Finite-size gap criteria for a qutrit chain with a matrix-product ground state

On an infinite chain with the states |0⟩, |1⟩, |2⟩, Ω has amplitudes ⋯A(s₁)A(s₂)⋯, where
A(0) = [[0,1], [1,0]]
A(1) = [[1,−2], [0,−1]]
A(2) = [[1,−1], [0,1]]
In H = Σhᵢ, each h projects 2 adjacent sites on the kernel of their density matrix in Ω. Bound the bulk gap Δ.

All bounds are rounded outwards (lower ones down, upper ones up). The percentage width comes from the printed bounds, as does the percentage after “at least”, which is rounded down.

The entries of A(s₁)A(s₂) give the 2-site states that occur in Ω:
(1,1): |00⟩ − 2|10⟩ + |11⟩ + |12⟩ − |20⟩ + |21⟩ + |22⟩
(1,2): −|01⟩ + |02⟩ + |10⟩ − 3|12⟩ + |20⟩ − |21⟩ − 2|22⟩
(2,1): |01⟩ + |02⟩ − |10⟩ + |20⟩
(2,2): |00⟩ − 2|01⟩ − |02⟩ + |11⟩ − |12⟩ − |21⟩ + |22⟩
They span 4 of 9 dimensions. Products of length 2 span all 2×2 matrices and 3 sites have exactly 4 zero-energy states. So on any longer stretch those differ only by their end indices, and Ω is the infinite chain's only one. The range of h is the orthogonal complement, spanned by these orthogonal vectors (squared norms in brackets):
φ₁ = |00⟩ − |11⟩ (2)
φ₂ = |00⟩ + |01⟩ + |10⟩ + |11⟩ (4)
φ₃ = |01⟩ − |02⟩ − |10⟩ − |20⟩ − 2|21⟩ − |22⟩ (9)
φ₄ = |00⟩ − |01⟩ − 4|02⟩ − |10⟩ + |11⟩ + 2|12⟩ + 4|20⟩ + 2|21⟩ − 4|22⟩ (60)
φ₅ = |00⟩ − 3|01⟩ + 4|02⟩ + |10⟩ + |11⟩ + 5|12⟩ − 3|21⟩ − 2|22⟩ (66)

H² is H plus anticommutators, and only those of overlapping terms can be negative. Projectors obey {h₁,h₂} ≥ −c(h₁ + h₂), where c² is the largest eigenvalue x < 1 of h₁h₂. Its distinct blocks with such an x above 0:
On the 27 states connected to |000⟩ h₁ and h₂ have ranks 15 and 15; x = 0.883
So c ≤ 0.94: H² ≥ (1 − 2c)H has coefficient −0.88 and fails.

Finite-size criteria. Let εₘ be the least nonzero level of m consecutive terms. Here ε₅ ≥ 0.0789, so for weights wⱼ the translates of (Σwⱼhⱼ)² sum to at least ε₅(Σwⱼ)²H/5, by Cauchy–Schwarz. That sum counts the products of terms n apart with weight qₙ = Σwⱼwⱼ₊ₙ. Compared with q₁H², it lacks only products of commuting terms, which are ≥ 0, and h² = h bounds its excess.
Knabe's flat weights: w = (1, 1, 1, 1, 1), q = (5, 4, 3, 2, 1), so 4H² + H ≥ (5²/5)·0.0789H, which is empty unless ε₅ > 1/5.
Gosset and Mozgunov's j(m + 1 − j): w = (5, 8, 9, 8, 5), q = (259, 224, 154, 80, 25), so 224H² + 35H ≥ (35²/5)·0.0789H, which is empty unless ε₅ > 1/7.

The transfer map E(X) = ΣA(s)XA(s)ᵀ is [[2,−3,−3,6], [0,0,1,1], [0,1,0,1], [1,0,0,2]] on X₁₁,X₁₂,X₂₁,X₂₂. From (x + 1)²(x − 2)(x − 4) = 0 its top eigenvalue is λ = 4, with left eigenvector L = [[1,−1], [−1,2]] and right R = [[6,1], [1,3]]. The next in modulus is 2, so the correlation length is 1.44.

Upper bound. Superpose, with phases zˣ = e^(ikx), the states in which site x has B in place of A, where B(0) = 3e₁₁ − e₁₂, B(1) = −2e₁₁ − e₂₂, B(2) = −e₁₁ + 3e₁₂ + e₂₁ in matrix units eᵢⱼ. A term of H feels only the copies with B under it, and each φ contributes:
φ | N = ⟨φ|BA + zAB⟩ | tr(N†LNR)/‖φ‖²
φ₁ | (1+2z)e₁₁ + (−1−2z)e₁₂ + 3ze₂₁ + (−1−2z)e₂₂ | 69/2 − 3 cos k
φ₂ | ze₁₁ + (−1+z)e₂₁ + e₂₂ | 5 − (5/2) cos k
φ₃ | −ze₁₁ − 4ze₁₂ + (−2−2z)e₂₁ + (4−z)e₂₂ | 170/9 + (88/9) cos k
φ₄ | (−8+z)e₁₁ + (12−4z)e₁₂ + (−1+3z)e₂₁ + (3−14z)e₂₂ | 64/3 + (29/6) cos k
φ₅ | −5e₁₁ + (9+10z)e₁₂ + (−6−2z)e₂₁ + (4+15z)e₂₂ | 1025/66 + (32/11) cos k
The sum 9430/99 + (1190/99) cos k, over λ²tr(LR) = 160, is the energy per site: 59/88 at k = 0. Less their component −6/5 along Ω, copies 0,1,2,3 sites apart overlap by 161/100, 137/200, 513/800, 787/3200, and the Fourier sum of all overlaps is the squared norm per site, 2653/500. So Δ ≤ 0.127. The single mode Σₓe^(ikx)(Oₓ − ⟨O⟩)Ω with O = |2⟩⟨1| and k = 0 gives 0.580. Optimizing B on 1, 2, 3, 4, 5 sites (8, 24, 72, 216, 648 parameters, 2 s) gives Δ ≤ 0.1056, 0.1041, 0.1037, 0.1035, 0.1035 at k = 0.

The lower bounds from each length follow, but no length makes a finite-size criterion positive. A semidefinite program also finds a γ for which H² − γH splits into positive m-term pieces and positive distant products, so Δ ≥ γ.
m | largest matrix | εₘ ≥ | unknowns in the program | γ | seconds
2 | 27 | 0.0603 | 15 | 0.0613 | 0.02
3 | 81 | 0.0729 | 276 | 0.0905 | 0.1
4 | 243 | 0.0753 | 3003 | 0.0969 | 9.9
5 | 729 | 0.0789 | – | not run | 0.5

So 0.0969 ≤ Δ ≤ 0.1035, a width of 6.4% of the upper bound. The level ε₅ ≤ 0.0790, with 1, 5, 11, 45, 38% of its energy on successive terms, lies at least 18% below Δ: the ends put it inside the bulk gap.

Multiplying A(2) by t and rebuilding h gives these brackets, from γ on 3 terms and B on 4 sites:
t | correlation length | Δ
1/3 | 4.58 | 0 to 0.00337
1/2 | 2.84 | 0 to 0.0265
1 | 1.44 | 0.0905 to 0.104
2 | 0.986 | 0.136 to 0.154
3 | 1.35 | 0.0129 to 0.0698